Slowest relaxation of a stirred mixture of 2 species

N particles react by
2A ⇌ A + B, k = 3 forward, 1 back
2A ⇌ 2B, k = 9 forward, 1 back
at rates k·nn′/N, or k·n(n − 1)/N for like reactants. Bound the master equation's least nonzero decay rate Δ, over all compositions, as N → ∞.

All bounds are rounded outwards (lower ones down, upper ones up). The percentage width comes from the printed bounds.

Write dp/dt = −Hp/N. Detailed balance holds at A:B = 1:3, so H is similar to a sum of positive terms hᵢⱼ, one for each pair of particles. Two particles: H = [[24,−1,−2], [−6,1,0], [−18,0,2]] on AA,AB,BB. So a pair term has norm at most 25.758.

Upper bounds. The fractions obey a′ = −21a² + ab + 2b², b′ = 21a² − ab − 2b². Near an equilibrium, linear observables are eigenfunctions up to an error of order 1/√N, so each nonzero eigenvalue x of the linearized dynamics is at least Δ. Its matrix is minus the Jacobian. For example, by composition A:B,
1:3 has [[39,−13], [−39,13]]/4, x(x − 13) = 0, so Δ ≤ 13.

Lower bounds. H² sums products of pair terms that coincide (≥ 0), share one particle (T) or are disjoint (R ≥ 0). If T + tR ≥ κH for n particles and some fixed t, averaging over the n-subsets of N particles gives T + tR(n − 3)/(N − 3) ≥ κH(N − 2)/(n − 2). For large N the left side is at most H², so Δ ≥ κ/(n − 2). For n = 3, κ is the least generalized eigenvalue away from the zero mode. On the class of connected states on which H acts:
AAA,AAB,ABB,BBB: H = [[72,−2,−2,0], [−18,26,−2,−6], [−54,−6,4,0], [0,−18,0,6]], T = [[3474,−134,−96,12], [−1206,200,14,−36], [−2592,42,82,0], [324,−108,0,24]], 5κ³ − 282κ² + 1977κ − 2528 = 0, κ = 1.660
So Δ ≥ 1.66.
For n = 4, t = 1, κ is the least generalized eigenvalue away from the zero mode. On the class of connected states on which H acts:
AAAA,AAAB,AABB,ABBB,BBBB: H = [[144,−3,−2,0,0], [−36,75,−4,−6,0], [−108,−18,30,−3,−12], [0,−54,−6,9,0], [0,0,−18,0,12]], T + R = [[17352,−546,−284,24,24], [−6552,4254,−224,−336,48], [−15336,−1008,736,30,−192], [2592,−3024,60,282,0], [1944,324,−288,0,120]], κ = 4.629
So Δ ≥ 2.31.

Lower bounds on Δ as n grows. Knabe's version uses only the n-particle gap ε and the pair term's norm, and the other columns are κ/(n − 2):
n | largest matrix | gap ε of H ≥ | Knabe (ε − 25.758)/(n − 2) | t = 0 | t = 1 | t = 100 | seconds
3 | 4 | 3.404 | none | 1.66 | 1.66 | 1.66 | 0.01
4 | 5 | 6.587 | none | 1.75 | 2.31 | 12.25 | 0.01
5 | 6 | 10.83 | none | 1.82 | 2.94 | 12.77 | 0.01
7 | 8 | 22.61 | none | 1.92 | 4.14 | 12.928 | 0.02
10 | 11 | 48.47 | 2.839 | 2.00 | 5.84 | 12.964 | 0.01
15 | 16 | 113.2 | 6.72 | 2.07 | 8.59 | 12.979 | 0.02
25 | 26 | 298.8 | 11.8 | 2.11 | 11.9 | 12.989 | 0.02

So 12.989 ≤ Δ ≤ 13, a width of 0.085% of the upper bound. A worst state (uncertified) at n = 25, t = 100 has mean composition 27:73%, against 25:75% for the best equilibrium above.